A lower bound worked in full for PF₂ with P–F1 at 1.9 Å, (3e, 3o)

The model geometry is C2v, with these bond lengths in Å: each P–F 1.61. Angle: F1–P–F2 99°. From there P–F1 is set to 1.9 Å, the pieces moving rigidly. H is the Coulomb Hamiltonian of 3 electrons in the 3 natural orbitals of a ²A″ CASSCF/cc-pVDZ solution, with 15 inner orbitals (12 a′, 3 a″) kept full.

Orbitals (Cs labels; main atomic weights):
1 (a′): σ(P–F1); F1 2p 75%, P 3p 22%
2 (a″): P 3pπ
3 (a′): σ*(P–F1); P 3p 56%, F1 2p 20%, non-valence 15%

With E_pq = Σ_σ a†_pσ a_qσ, and leaving out the constant energy of the nuclei and inner orbitals, H = Σ h_pq E_pq + ½ Σ (pq|rs)(E_pq E_rs − δ_qr E_ps). The integrals below, rounded to whole millihartrees (mEh), define this finite model, whose lower bounds say nothing about the continuum. Those not related to them by permutation symmetry are zero.
h₁₁ = −1644, h₂₂ = −997, h₃₃ = −992, h₁₃ = 162
(11|11) = 698, (22|22) = 429, (33|33) = 607, (11|22) = 305, (11|33) = 617, (22|33) = 357
(12|12) = 6, (13|13) = 202, (23|23) = 16
(11|13) = −196, (12|23) = 8, (13|22) = 52, (13|33) = −121

Enclose its lowest doublet energy E by a trial state and a certificate short enough to check.

Energy bounds are rounded outwards (lower ones down, upper ones up), and floors on eigenvalues and the certificate's constant are rounded down. Gaps come from the printed energies.

The determinant Φ with occupations |210⟩ has E₀ = 2h₁₁ + h₂₂ + (11|11) + 2(11|22) − (12|12) = −2983. These orthogonal functions have its spin:
E₃₁²Φ/2, with coupling to Φ (13|13) = 202, lies −2h₁₁ + 2h₃₃ − (11|11) + (33|33) − 2(11|22) + 2(22|33) + (12|12) − (23|23) = 1307 above it
On Φ and these, H − E₀ has the lower triangle [0; 202, 1307]. The coefficients 1, −0.15 give E ≤ −2983 − 31.1925/1.0225 ≤ −3013.50. Full CI, which is numerically exact, gives E ≤ −3013.773, so the correlation energy E₀ − E is 30.773 mEh.

On 3 electrons, H is a sum over pairs of K = (h + h′)/2 + v, where h and h′ act on the pair's two electrons and v is their repulsion. A doublet has on average 1.5 singlet and 1.5 triplet pairs. Each costs at least K's lowest eigenvalue for its spin (the D condition). The normalized pair 11 has 2×(−1644)/2 + 698 = −946.0, and 12 has (−1644 − 997)/2 + 305 ± 6. Here are K's blocks, as rounded lower triangles, each with a floor on its eigenvalues that was proved by exact elimination.
Singlet 11, 13, 22, 33: [−946.0; −162.6, −499.0; 6.0, 11.3, −568.0; 202.0, −56.6, 16.0, −385.0] ≥ −1046.7
Singlet 12, 23: [−1009.5; 141.0, −621.5] ≥ −1055.4
Triplet 12, 23: [−1021.5; −125.0, −653.5] ≥ −1060.0
Triplet 13: −903.0
So E ≥ −1.5×1055.4 − 1.5×1060.0 = −3173.1, a gap of 518% of the correlation energy.

Holes give the Q condition. The full shell has the Fock elements F₁₁ = −1644 + 698 + 2×305 − 6 + 2×617 − 202 = 690, F₂₂ = −997 + 429 + 2×305 − 6 + 2×357 − 16 = 734, F₃₃ = −992 + 607 + 2×617 − 202 + 2×357 − 16 = 1345 and F₁₃ = −59, and the energy tr(h + F) = −864. Its 3 holes have −F for h and the same repulsion, and form 1.5 singlet and 1.5 triplet pairs.
Singlet 11, 13, 22, 33: [8.0; −235.5, −198.5; 6.0, 11.3, −305.0; 202.0, −129.4, 16.0, −738.0] ≥ −798.5
Singlet 12, 23: [−401.0; 89.5, −666.5] ≥ −693.9
Triplet 12, 23: [−413.0; −73.5, −698.5] ≥ −716.4
Triplet 13: −602.5
So E ≥ −864 − 1.5×798.5 − 1.5×716.4 ≥ −3136.4, a gap of 398%.

Subtracting squares first does better. Let γ_pq = ⟨E_pq⟩ and Γ_pq,rs = Σ_στ ⟨a†_pσ a†_qτ a_sτ a_rσ⟩ = Γ_qp,sr = Γ_rs,pq in a real state, so that ⟨H⟩ = Σ h_pq γ_pq + ½ Σ (pr|qs) Γ_pq,rs. ‖B‖² is ⟨B†B⟩ summed over any spin components, P†_pq = a†_p↑a†_q↓ + a†_q↑a†_p↓ (one term if p = q), and σ_pq = a†_p σ a_q with Pauli's matrices.
s₁ = ‖P†₁₁ − 0.78P†₁₃ + 0.15P†₃₃‖² = 2.2393 − 1.6084γ₁₁ − 0.6309γ₃₃ + 1.794γ₁₃ + 0.5Γ₁₁,₁₁ + 0.6084Γ₁₃,₁₃ + 0.6084Γ₁₃,₃₁ + 0.01125Γ₃₃,₃₃ − 1.56Γ₁₁,₁₃ + 0.15Γ₁₁,₃₃ − 0.234Γ₁₃,₃₃
s₂ = ‖σ₁₃ − 0.15σ₃₁ − 0.03σ₂₂‖² = 0.0675γ₁₁ + 0.0027γ₂₂ + 3γ₃₃ − 2.045Γ₁₃,₁₃ − 1.0225Γ₁₃,₃₁ − 0.0027Γ₂₂,₂₂ + 0.9Γ₁₁,₃₃ + 0.102Γ₁₂,₂₃ + 0.051Γ₁₂,₃₂

In ⟨H⟩ − 287.5s₁ − 155.1s₂, these coefficients change:
constant: −2.2393×287.5 ≥ −643.8
γ₁₁: −1644 + 1.6084×287.5 − 0.0675×155.1 ≈ −1192.05
γ₂₂: −997 − 0.0027×155.1 ≈ −997.42
γ₃₃: −992 + 0.6309×287.5 − 3×155.1 ≈ −1275.92
γ₁₃: 324 − 1.794×287.5 ≈ −191.78
Γ₁₁,₁₁: 349 − 0.5×287.5 = 205.25
Γ₁₃,₁₃: 617 − 0.6084×287.5 + 2.045×155.1 ≈ 759.26
Γ₁₃,₃₁: 202 − 0.6084×287.5 + 1.0225×155.1 ≈ 185.67
Γ₂₂,₂₂: 214.5 + 0.0027×155.1 ≈ 214.92
Γ₃₃,₃₃: 303.5 − 0.01125×287.5 ≈ 300.27
Γ₁₁,₁₃: −392 + 1.56×287.5 = 56.5
Γ₁₁,₃₃: 202 − 0.15×287.5 − 0.9×155.1 ≈ 19.29
Γ₁₂,₂₃: 16 − 0.102×155.1 ≈ 0.18
Γ₁₂,₃₂: 104 − 0.051×155.1 ≈ 96.09
Γ₁₃,₃₃: −242 + 0.234×287.5 ≈ −174.73
Sharing each, unrounded, among its equal moments gives new integrals, and a new K.
Singlet 11, 13, 22, 33: [−781.55; −27.85, −289.05; 6.00, 11.31, −567.58; 19.29, −191.35, 16.00, −675.39] ≥ −785.17
Singlet 12, 23: [−783.74; 0.19, −763.67] ≥ −783.75
Triplet 12, 23: [−795.74; −0.01, −795.67] ≥ −795.75
Triplet 13: at least −660.40
So E ≥ −643.8 − 1.5×785.17 − 1.5×795.75 = −3015.18, a gap of 4.6%, and with the short trial state −3015.18 ≤ E ≤ −3013.50.

What each square buys, with the weights optimized afresh each time:
square | E ≥ with those up to it | E ≥ with all but it
s₁ | −3049.2 | −3173.0
s₂ | −3015.2 | −3049.2

A semidefinite program over all squares of aa, a†a† and a†a (DQG) certifies −3013.917 (a gap of 0.47%, in 0.01 s). Adding T1 and T2′, the sums of two squares of cubic operators whose three-electron terms cancel, gives −3013.774 (exact but for rounding).